Exactly solvable pieces for the mixed-spin (1, 1/2) Heisenberg model on a bond-depleted simple cubic lattice, J = (1, 1)

Spins 1 (A sites) and 1/2 (B sites) sit on an infinite simple cubic lattice with 1/4 of its bonds removed. Its 3D cell has four sites (A1, A2, B1, B2), and B1(−1,1,0) is B1 shifted by (−1,1,0) cells. Each cell's nine bonds form two symmetry classes:
class 1, J₁ = 1: A1–B1, A1–B1(−1,1,0), A1–B2, A1–B2(0,−1,−1), A2–B1, A2–B1(0,1,1), A2–B2, A2–B2(1,−1,0) (making sheets)
class 2, J₂ = 1: A1–A2(−1,0,0) (making dimers)
H = Σ J Sᵢ·Sⱼ counts each bond once, with ħ = 1. Bound the ground-state energy per site, e.

Decimal bounds are rounded outwards (lower ones down, upper ones up). Gaps and percentages come from the printed numbers.

Let cₖ be the mean of ⟨S·S⟩ over class k. The classes have 2 and 1/4 bonds per site, so e = 2c₁ + (1/4)c₂. An operator inequality on a small piece, averaged over its symmetry copies, constrains c₁ and c₂ in any state. Minimizing e under such constraints gives a lower bound. A piece's sites are numbered as listed, and a sum of spins shares its letter with its quantum number.

Single bonds allow −1 ≤ c₁ ≤ 1/2 for spins 1/2 and 1 and −2 ≤ c₂ ≤ 1 for spins 1 and 1, so e ≥ −5/2, with the optimum c = (−1, −2).

Stars.
(a) On the four-arm star {B1, A1, A2, A1(1,−1,0), A2(0,−1,−1)}, K = S₂+S₃+S₄+S₅ and T = S₁+K give S₁·K = (1/2)T(T+1) − (1/2)K(K+1) − 3/8, with minimum −5/2 at (K, T) = (4, 7/2) (next −2 at (3, 5/2), then −3/2 at (2, 3/2)). Its four bonds of class 1 give 4c₁ ≥ −5/2, which the last optimum's −4 violates.
(b) On the five-arm star {A1, B1, B2, B1(−1,1,0), B2(0,−1,−1), A2(−1,0,0)}, K = S₂+…+S₆ and T = S₁+K give S₁·K = (1/2)T(T+1) − (1/2)K(K+1) − 1, with minimum −4 at (K, T) = (3, 2) (next −3 at (2, 1), then −2 at (1, 0)). Its bonds 1–2, 1–3, 1–4, 1–5 (class 1) and 1–6 (class 2) give 4c₁ + c₂ ≥ −4, which the last optimum's −6 violates.
By (a) and (b), e = (1/4)(4c₁) + (1/4)(4c₁ + c₂) ≥ −5/8 − 1 = −13/8, now at c = (−5/8, −3/2).

Complete multipartite pieces.
(c) On the square {B1, B2, A1, A2} (opposite corners first), K = S₁+S₂, L = S₃+S₄ and T = K+L give K·L = (1/2)T(T+1) − (1/2)L(L+1) − (1/2)K(K+1), with minimum −3 at (K, L, T) = (1, 2, 1) (next −2 at (1, 1, 0)). Its four bonds of class 1 give 4c₁ ≥ −3, which the last optimum's −5/2 satisfies.
They gain nothing, as c = (−5/8, −3/2) still satisfies the one inequality kept for these pieces.

Trial states give upper bounds.
Put B1 and B2 down and A1 and A2 up, reversing with each step along the first, second or third axis. Then 8 of 8 and 1 of 1 bonds are antiparallel, so c = (−1/2, −1) and e ≤ −5/4 = −1.25.
On each antiparallel bond, with i up and j down, now apply exp(−2iθ SˣᵢSʸⱼ), and write s = sin θ, u = cos θ. These gates commute, and a partner of spin S shortens a site's mean spin by u^(2S). Summing 2S over a site's partners gives m = 6 (A1, A2) and 8 (B1, B2). With g = uᵐ⁻¹, a gated bond's ⟨S·S⟩ is multiplied by gᵢgⱼ + s(gᵢ + gⱼ):
  c₁ = −(1/2)u¹² − (1/2)su⁵ − (1/2)su⁷
  c₂ = −u¹⁰ − 2su⁵
At s = 0.15, c ≈ (−0.5763, −1.1759) and e ≤ −1.4465.

Each row keeps the pieces above it, except in the last column. Gaps run from the exact fractions above to the −1.4465 of the gated state, relative to its magnitude.
pieces added | inequalities kept for these pieces (the strongest for each left side) | e ≥ | gap | e ≥ from these and single bonds
single bonds | 4 | −2.5000 | 73% | −2.5000
stars | 5 | −1.6250 | 12% | −1.6250
complete multipartite pieces | 1 | −1.6250 | 12% | −2.0000
The last column also rests on:
  for complete multipartite pieces, e = (1/4)c₂ + (1/2)(4c₁) ≥ −1/2 − 3/2 = −2
Of the inequalities kept in all rows together, three aren't printed above, as no bound in the table needs them.

So −1.6250 ≤ e ≤ −1.4465. The gated state leaves slack 0.1948 in (a) and 0.5189 in (b). Multiplied by 1/4 and 1/4, that is 27% and 73% of the gap of 0.1785. With e ≤ −1.4465, the inequalities above force −0.625 ≤ c₁ ≤ −0.473; c₂ ≤ −0.786.